Weighted clusters for the spin-1/2 XY model on the doubly decorated tungsten carbide net, J = (1, 1), Δ = 0

Spins 1/2 sit on the infinite tungsten carbide net with two extra sites in a row on every bond. Its 3D cell has 14 sites (A1, A2, B1 to B12), and B7(0,−1,−1) is B7 shifted by (0,−1,−1) cells. Each cell's 18 bonds form two symmetry classes:
class 1, J₁ = 1: A1–B1, A1–B2, A1–B4, A1–B5, A1–B8, A1–B12, A2–B3, A2–B6, A2–B7(0,−1,−1), A2–B9, A2–B10, A2–B11 (making six-arm stars)
class 2, J₂ = 1: B1–B7, B2–B3, B4–B11(0,0,1), B5–B6(−1,0,0), B8–B10(−1,0,1), B9–B12(0,−1,0) (making dimers)
H = Σ J (SˣᵢSˣⱼ + SʸᵢSʸⱼ + Δ SᶻᵢSᶻⱼ) counts each bond once, with Δ = 0 and ħ = 1. Bound the ground-state energy per site, e.

Bounds are rounded outwards (lower ones down, upper ones up). Gaps and percentages come from the printed numbers.

Let t₁, t₂ be the means of ⟨SˣSˣ + SʸSʸ⟩ over each class and z₁, z₂ those of ⟨SᶻSᶻ⟩ over each class. Then e = (6/7)t₁ + (3/7)t₂. One bond splits by its total Sᶻ, with levels −0.5, 0.5, 0. Term by term, e ≥ −(9/7) × 0.5 > −0.6429.

Any state bounds e from above. These repeat a unit along the given cell vectors, perhaps with commuting or disjoint gates on top, so that interval arithmetic can evaluate them on the infinite lattice.
optimized unit | repeated by | e ≤
14 unentangled spins | (1,0,0) (0,1,0) (0,0,1) | −0.3214
14 spins with 18 commuting gates exp(−iθSᶻSᶻ), one a bond, in local axes | (1,0,0) (0,1,0) (0,0,1) | −0.3627
two 14-site clusters | (1,0,0) (0,1,0) (0,0,2) | −0.3588
one 16-site and one 12-site cluster joined by four 4-site and three 2-site gates | (1,2,0) (1,0,0) (0,0,1) | −0.3666

For Anderson's cluster bound, spread one cell's total couplings, 12 for t₁, 6 for t₂, 0 for z₁ and 0 for z₂, over the matching terms in a cluster, to make an operator W. Averaged over its symmetry copies, ⟨W⟩ = 14e in the ground state, so e ≥ λ/14 for its lowest eigenvalue λ. The weights can be tuned, and other terms added with weights that cancel over equivalent places, since neither changes that average. These are six of 45 clusters tried with tuned weights, each the best trade-off of bound and simplicity in its size range, except V, picked as a weaker contrast:
I, B1 with its two neighbours and two further sites: B1, B7, A1, B4, B8
II, B1 with its two neighbours and four further sites: B1, B7, A1, B12, A2(0,1,1), B4, B8
III, A1 with its six neighbours and two further sites: A1, B1, B12, B2, B5, B9(0,1,0), B4, B8, B7
IV, A1 with its six neighbours and five further sites: A1, B1, B12, B2, B5, B9(0,1,0), B4, B8, B3, B6(−1,0,0), B11(0,0,1), B10(−1,0,1)
V, a class-2 bond with its two neighbours and eight further sites: B1, B7, A1, A2(0,1,1), B4, B8, B10(0,1,1), B11(0,1,1), B2, B5, B3(0,1,1), B6(0,1,1)
VI, A1 with its six neighbours and six further sites: A1, B1, B2, B4, B5, B8, B12, B3, B7, B6(−1,0,0), B9(0,1,0), B11(0,0,1), B10(−1,0,1)

The table has certified lower bounds on e, with the number of free weights in brackets. The gap is from a row's best bound to the best trial state's energy, relative to that energy's magnitude, 0.3666.
cluster | sites | bonds by class | equal weights | tuned weights | added pair terms | added four-site terms | gap | seconds
I | 5 | 3+1 | −0.4433 | −0.4259 (2) | −0.4201 (4) | −0.4184 (7) | 14% | 0.1
II | 7 | 5+1 | −0.4197 | −0.4049 (6) | −0.4024 (10) | −0.4023 (15) | 9.7% | 0.3
III | 9 | 6+2 | −0.4144 | −0.3935 (2) | −0.3851 (8) | −0.3844 (69) | 4.9% | 0.9
IV | 12 | 6+5 | −0.3875 | −0.3827 (10) | −0.3804 (52) | not run | 3.8% | 1
V | 12 | 10+1 | −0.4327 | −0.3944 (4) | −0.3896 (10) | not run | 6.3% | 0.9
VI | 13 | 6+6 | −0.3793 | none free | none free | not run | 3.5% | 0.3
The 9 sites of III beat the 12 of V by 0.0052.

Number the sites of VI from 1 to 13. Equal weights put 2 for t₁ on 1–2, 1–3, 1–4, 1–5, 1–6, 1–7; 1 for t₂ on 2–9, 3–8, 4–12, 5–10, 6–13, 7–11; 0 for z₁ on 1–2, 1–3, 1–4, 1–5, 1–6, 1–7; 0 for z₂ on 2–9, 3–8, 4–12, 5–10, 6–13, 7–11. For total Sᶻ = 1/2, 3/2, 5/2, 7/2, 9/2, W's lowest levels are −5.3091, −5.1120, −4.7486, −4.2232, −3.5079, and no other sector goes below the least of them. Interval Cholesky factorization proves W ≥ −5.3092, so e ≥ −0.3793.

So −0.3793 ≤ e ≤ −0.3666, which is 0.0452 to 0.0579 below the unentangled state's −0.3214. Quantum Monte Carlo on 896 sites at temperature 1/40 gives an uncertified −0.3694 ± 0.0001, 78% of the way from the lower bound to the upper.
uncertified mean | optimum of cluster VI | best trial state | difference × coefficient in e
t₁ | −0.2550 | −0.2491 | 0.0051
t₂ | −0.3748 | −0.3575 | 0.0074
z₁ | −0.0401 | −0.0378 | 0.0000
z₂ | −0.1287 | −0.1148 | 0.0000
The last column adds up to 0.0125, which differs from cluster VI's gap of 0.0127 owing to rounding.

Retuning cluster IV, without added terms, at other values of Δ gives these bounds, beside its uncertified means:
Δ | e ≥ | t₁ | t₂ | z₁ | z₂
−0.6 | −0.3382 | −0.27 | −0.32 | −0.03 | −0.07
−0.4 | −0.3505 | −0.27 | −0.34 | −0.03 | −0.09
−0.2 | −0.3653 | −0.26 | −0.36 | −0.04 | −0.12
0.2 | −0.4028 | −0.25 | −0.40 | −0.05 | −0.15
0.4 | −0.4258 | −0.24 | −0.41 | −0.06 | −0.17
0.8 | −0.4808 | −0.21 | −0.42 | −0.08 | −0.19
Used as a trial state at another Δ, the original ground state has energy e + ((6/7)z₁ + (3/7)z₂)(Δ), which can't be below that row's bound. Since e ≤ −0.3666, Δ = 0.8 gives (6/7)z₁ + (3/7)z₂ ≥ (−0.4808 + 0.3666)/0.8 ≥ −0.143 and Δ = −0.6 gives (6/7)z₁ + (3/7)z₂ ≤ (−0.3382 + 0.3666)/(−0.6) ≤ −0.047.